Classical Heisenberg spins on the fcc lattice, with J₁, J₂ and J₃

The infinite fcc lattice consists of the integer points (x, y, z) with x + y + z even, with metric R² = x² + y² + z². Each site has a classical unit vector S in three dimensions, and H = Σ J Sᵢ·Sⱼ, counting each pair once, with couplings labelled by symmetry class.

class | R² | example | pairs per site
1 | 2 | (0,0,0) to (1,1,0) | 6
2 | 4 | (0,0,0) to (2,0,0) | 3
3 | 6 | (0,0,0) to (2,1,1) | 12

Bound the ground-state energy per site, E₀, for (J₁, J₂, J₃) = (−4, 1, −3), (4, 1, 1), (−20, −9, 5) and (−5, 3, 2).

Decimal bounds are rounded outwards (lower ones down, upper ones up). Gaps come from the printed bounds.

The Luttinger–Tisza method relaxes |S| = 1 on every site to ⟨|S|²⟩ = 1 on average. The energy is then a quadratic form in Fourier modes, so E₀ ≥ min λ(k), where λ is Λ = ½ Σ J e^(ik·r), summed over the separations r. Here k·r = ux + vy + wz.
Λ = 2J₁(cos u cos v + cos u cos w + cos v cos w) + J₂(cos 2u + cos 2v + cos 2w) + 4J₃(cos 2u cos v cos w + cos u cos 2v cos w + cos u cos v cos 2w)

Symmetric points of the zone give:
k₁ = (0°, 0°, 0°): 6J₁ + 3J₂ + 12J₃
k₂ = (180°, 0°, 0°): 3J₂ − 2J₁ − 4J₃
k₃ = (180°, 90°, 0°): J₂ + 4J₃ − 2J₁
k₄ = (90°, 90°, 90°): −3J₂

For (−4, 1, −3), in terms of each class's mean C = ⟨Sᵢ·Sⱼ⟩, the energy per site is E = −24C₁ + 3C₂ − 36C₃ ≥ −63. A squared sum of the spins a, b, c, … of a cluster is never negative, and averaging it over the cluster's symmetry images constrains these means. Brackets give the classes of its pairs. Elaborate squares can do better than simple ones, but are listed only where they match the best bound from λ.
On the triangle a (0,0,0), b (2,0,0), c (1,2,1) [ab in class 2; ac, bc in 3], ⟨|a + b − 2c|²⟩ = 6 + 2C₂ − 8C₃, so L₁ = 3 + C₂ − 4C₃ ≥ 0. So E + 57 = 3L₁ + 24(1 − C₁) + 24(1 − C₃) ≥ 0.
In floating point, λ = −57, 23, −3, −3 at the symmetric points. The least found is −57, at k₁.
Collinear spins at azimuth k·r on the site at r, with k = (0°, 0°, 0°), all at polar angle 90° (as whenever none is given), have C = (1, 1, 1) and E = −57. So E₀ = −57. Relative to the size of the upper bound, the gaps were 11% (bonds) and 0 (squares).

For (4, 1, 1), E = 24C₁ + 3C₂ + 12C₃ ≥ −39.
On the 6-site cluster a (1,0,−1), b (1,−1,0), c (0,0,0), d (2,0,0), e (0,1,1), f (2,1,1) [ab, ac, ad, bc, bd, ce, df in 1; cd, ef in 2; ae, af, be, bf, cf, de in 3], ⟨|2a + 2b + c + d + e + f|²⟩ = 12 + 28C₁ + 4C₂ + 20C₃, so L₂ = 3 + 7C₁ + C₂ + 5C₃ ≥ 0.
On the octahedron a (0,0,0), b (2,0,0), c (1,1,0), d (1,0,1), e (0,1,1), f (2,1,1) [ac, ad, ae, bc, bd, bf, cd, ce, cf, de, df in 1; ab, ef in 2; af, be in 3], ⟨|a + b + 2c + 2d + e + f|²⟩ = 12 + 44C₁ + 4C₂ + 4C₃, so L₃ = 3 + 11C₁ + C₂ + C₃ ≥ 0. So E + 9 = (9/4)L₂ + (3/4)L₃ ≥ 0.
Here λ = 39, −9, −3, −3 at the symmetric points. The least found is −9, at k₂.
Collinear spins with k = (180°, 0°, 0°) have C = (−1/3, 1, −1/3) and E = −9. So E₀ = −9. The gaps were 333% (bonds) and 0 (squares). The lower bound used only ⟨|S|²⟩ = 1, so it holds for every mode. The uniform mode has eigenvalue 39, so at magnetization M, E ≥ −9 + 48M², and a field h ≥ 96, which adds −hM, saturates the spins.

For (−20, −9, 5), E = −120C₁ − 27C₂ + 60C₃ ≥ −207.
On the square a (1,−1,0), b (0,0,0), c (2,0,0), d (1,1,0) [ab, ac, bd, cd in 1; ad, bc in 2], ⟨|a − b − c + d|²⟩ = 4 − 8C₁ + 4C₂, so L₄ = 1 − 2C₁ + C₂ ≥ 0.
On the rectangle a (0,0,0), b (2,0,0), c (0,1,1), d (2,1,1) [ac, bd in 1; ab, cd in 2; ad, bc in 3], ⟨|a − b − c + d|²⟩ = 4 − 4C₁ − 4C₂ + 4C₃, so L₅ = 1 − C₁ − C₂ + C₃ ≥ 0.
On the centred triangle a (0,1,−1), b (−1,−1,0), c (0,0,0), d (1,0,1) [ac, bc, cd in 1; ab, ad, bd in 3], L₆ = ⟨|a + b − 2c + d|²⟩ = 7 − 12C₁ + 6C₃ ≥ 0. So E + 88 = 27L₄ + 54L₅ + L₆ ≥ 0.
Here λ = −87, −7, 51, 27 at the symmetric points. A numerical search suggests the line k = (q, 0, 0). Along it, with t = cos q, λ = 22t² − 40t − 69, which is least at t = 10/11, where it is −959/11. The least found is −959/11, at k = (24.6°, 0°, 0°). A grid of N steps along each reciprocal period misses at most B(2π/N)²/8, where B sums bounds on Λ's second derivatives in those phases. With B = 531, the grids N = 8, 64, 8192 (refined only where needed, in interval arithmetic) have the least λ = −87, −87.1770, −87.1818, and so prove E₀ ≥ −128.0, −87.82, −87.1819, in 2 s.
Coplanar spins with k = (24.6°, 0°, 0°) have C = (0.93949, 0.88447, 0.82396) and E ≤ −87.1818. So −87.1819 ≤ E₀ ≤ −87.1818. The gaps were 137% (bonds), 0.94% (squares) and 0.00011% (Luttinger–Tisza, all from the grid and rounding).

For (−5, 3, 2), E = −30C₁ + 9C₂ + 24C₃ ≥ −63.
On a (2,1,−1), b (0,0,0), c (1,1,0), d (0,2,0), e (2,1,1) [ac, bc, cd, ce in 1; ae, bd in 2; ab, ad, be, de in 3], ⟨|a + b − 2c + d + e|²⟩ = 8 − 16C₁ + 4C₂ + 8C₃, so L₇ = 2 − 4C₁ + C₂ + 2C₃ ≥ 0.
On the sites of L₇, L₈ = ⟨|a + b − c + d + e|²⟩ = 5 − 8C₁ + 4C₂ + 8C₃ ≥ 0.
On the sites of L₆, ⟨|a + b − c + d|²⟩ = 4 − 6C₁ + 6C₃, so L₉ = 2 − 3C₁ + 3C₃ ≥ 0. So E + 35/2 = 3L₇ + (3/2)L₈ + 2L₉ ≥ 0.
Here λ = 3, 11, 21, −9 at the symmetric points. A numerical search suggests the line k = (q, q, q). Along it, with t = cos 2q, λ = 12t² + 6t − 15, which is least at t = −1/4, where it is −63/4. The least found is −63/4, at k = (52.2°, 52.2°, 52.2°). With B = 180, the grids N = 8, 64, 8192 have the least λ = −15, −15.7305, −15.7500, and so prove E₀ ≥ −28.9, −15.95, −15.7501, in 0.6 s.
Coplanar spins with k = (52.2°, 52.2°, 52.2°) have C = (0.375655, −0.248690, −0.093422) and E ≤ −15.7499. So −15.7501 ≤ E₀ ≤ −15.7499. The gaps were 300% (bonds), 11% (squares) and 0.0013% (Luttinger–Tisza, all from the grid and rounding).